Inner projections for two electrons on a 4-sphere, with screened Coulomb repulsion

Two electrons on the surface of a 4-sphere in ℝ⁵ have H = −½(∇₁² + ∇₂²) + V, with V = 3/(0.25r + r³) along the chord r, for unit radius. E is the second level of symmetry ¹Fᵉ, whose states are functions of r times (ζ₁z₂ − ζ₂z₁)(ζ₁² − ζ₂²), with ζ = x + iy.

Bounds are rounded outwards (lower ones down, upper ones up). Gaps come from the printed numbers.

Write the state as f(r) times the free state with orbital momenta 1 and 3. On f, H = 11 + K + V, and means ⟨…⟩ have the weight r⁷(4 − r²)³ on [0, 2]. Here Krᵏ = ¼k(k + 14) rᵏ − k(k + 6) rᵏ⁻², so Kr = −7/r + (15/4)r and Kr² = −16 + 8r². Its levels are 0, 8, 18, 30, … ⟨Krᵏ⟩ = 0 and ⟨r⟩ = 1792/1287 give ⟨r⁻¹⟩ = 320/429, ⟨r²⟩ = 2, ⟨r³⟩ = 7168/2431, ⟨r⁴⟩ = 40/9, ⟨r⁵⟩ = 28672/4199, ⟨r⁶⟩ = 32/3 and ⟨r⁷⟩ = 16384/969.

Schwarz's inequality gives V ≥ |g⟩⟨g|/⟨g²/V⟩ for any g. Choosing g = (K − ε)f makes this weaker repulsion solvable: it lifts as many of K's levels above ε as the quadratic form G = ⟨fg⟩ + ⟨g²/V⟩ has negative directions. Try f = 1 − (1/2)r², with Kf = 8 − 4r² and 1/V = (0.25r + r³)/3:
⟨f²⟩ = ⟨1 − r² + (1/4)r⁴⟩ = 1 − 2 + 10/9 = 1/9
⟨(0.25r + r³)f²⟩ = ⟨(1/4)r + (3/4)r³ − (15/16)r⁵ + (1/4)r⁷⟩ = 448/1287 + 5376/2431 − 26880/4199 + 4096/969 = 160064/415701.
So G = (160064/1247103)(ε − 8)² − (1/9)(ε − 8), negative from 8.000 to 8.866. Hence E − 11 ≥ 8.865.

At ε = 9.623, one of two levels must be lifted:
f = 1 + 8.29r − 6.19r²
g = −58.03/r + 89.417 − 48.68717r + 10.04637r²
⟨fg⟩ ≈ −6.76140
⟨g²/V⟩ ≈ 6.76019.
G ≈ −0.00121 < 0, so E − 11 ≥ 9.623. Bazley's projection on 2, 3, 4, 8 and 16 of K's eigenfunctions gives 9.091, 9.477, 9.581, 9.62560 and 9.6265063.

Building f from the first n of 1, r, r², …, with Rayleigh–Ritz in the same, encloses E − 11. Gaps are relative to V's shift of this level, about 1.63.
n | lower | upper | gap | time
3 | 9.6232 | 9.6269 | 0.23% | 20 ms
4 | 9.626458 | 9.626524 | 0.0040% | 20 ms
6 | 9.626493 | 9.626515 | 0.0013% | 30 ms
8 | 9.62651295 | 9.62651344 | 3.0×10⁻⁵% | 30 ms
12 | 9.62651341677 | 9.62651341773 | 5.9×10⁻⁸% | 70 ms
So 20.62651341677 ≤ E ≤ 20.62651341773.